Two bosons in a one-dimensional trap with a point barrier

Two identical bosons A of mass 1 move on a continuous line, each in a harmonic trap with ħ = ω = 1, at whose centre sits a fixed point barrier B. Pairs repel by gδ(x − x′), with g(AA) = 10 and g(AB) = 10. E is the third level of odd parity.

Bounds are rounded outwards (lower ones down, upper ones up). Gaps come from the printed numbers.

In mass-scaled coordinates this is a plane oscillator, where a pair of reduced mass μ makes a δ line of strength γ = g√μ: 10√(1/2) = 7.0711 for AA and 10√1 = 10.000 for AB. Each ordering fills a wedge of angle φ, with cos²φ = (1/2) × 1/1² = 1/2 (45.00°) for AAB and φ = 90° for ABA. Free levels are 2, 4, 4, 6, 6, 6, 8, 8, …, and hard cores on all three pairs give 3 + 180°/45.00° in AAB, so 4 ≤ E ≤ 7.

In the free states with (3, 0) and (1, 2) quanta along and across AA, √π V = 7.0711 × [[1, 0], [0, 1/2]] + 2 × 10.000 × [[5/16, 0.1083], [0.1083, 7/16]] ≈ [[13.321, 2.166], [2.166, 12.286]], with eigenvalues 10.577 and 15.030, so first order estimates 4 + 15.030/√π = 12.480, beyond even the hard-core value.

Weinstein weakens each line by letting it act on only n Hermite modes. With G their free resolvent, each negative eigenvalue of 1/γ + G(ε) is a level lifted above ε. Take ε = 5.45 and the mode x exp(−x²/2), which leaves 3.95 for the motion across. On one line G = Γ(−1.725)/2Γ(−1.225) = 0.30270. Between lines whose directions differ by θ, √π G = Σⱼ C(2j, j) 4⁻ʲ cos²ʲ⁻¹θ (cos²θ − 2j sin²θ)/(2j + 2 − ε):
AA and AB, θ = 45.00°: √(1/2) × [−1/3.45 + (1/4)/1.45 − (9/32)/0.55 − (25/128)/2.55 − (245/2048)/4.55 + …], so the whole series gives G = −0.29942
AB and the other AB, θ = 180° − 90.00°: G = 0 at a right angle.
On AA and the normalized sum of the AB modes (whose coupling to AA gains √2), 1/γ + G = [[0.14142 + 0.30270, −0.42344], [−0.42344, 0.10000 + 0.30270 + 0]], with eigenvalues −0.00054 and 0.847. Of three free levels under 5.45, two can stay, so E ≥ 5.45. At 5.5, [[0.494, −0.454], [−0.454, 0.452]] lifts zero of three, too few.

Rayleigh–Ritz with polynomials in each wedge's polar coordinates gives upper bounds. Gaps are relative to the shift from 4, about 2.38.
n | trial functions | lower | upper | gap | time
1 | hard cores | 5.45 | 7.00 | 65% | 70 ms
2 | hard cores | 5.55 | 7.00 | 61% | 90 ms
4 | 40 | 6.378 | 6.429 | 2.1% | 0.099 s
8 | 84 | 6.38237 | 6.38259 | 0.0092% | 0.15 s
16 | 180 | 6.382563 | 6.382585 | 0.00092% | 0.30 s
32 | 288 | 6.3825820 | 6.3825850 | 0.00013% | 0.70 s
So 6.3825820 ≤ E ≤ 6.3825850. Eight modes give 4.892 without AA (whose trial ⟨V⟩ is 0.328) and 4.850 without AB (whose trial ⟨V⟩ is 0.217).

The same methods enclose the other low levels of this symmetry.
level | free | bounds (lower at n = 8) | all cores hard
lowest | 2 | [4.458824, 4.458859] | 1 + 180°/45.00° ≈ 5.000 in AAB
second | 4 | [4.906214, 4.906215] | 1 + 360°/90.00° ≈ 5.000 in ABA
fourth | 6 | [6.892020, 6.892021] | 3 + 360°/90.00° ≈ 7.000 in ABA
fifth | 6 | [8.279626, 8.279636] | 5 + 180°/45.00° ≈ 9.000 in AAB
sixth | 6 | [8.31605, 8.31684] | 1 + 360°/45.00° ≈ 9.000 in AAB

Scaling all couplings:
g(AA), g(AB) | lower at n = 16 | upper
1, 1 | 4.692980 | 4.692992
5, 5 | 5.916705 | 5.916751
20, 20 | 6.6748292 | 6.6748355
100, 100 | 6.9330747 | 6.9330751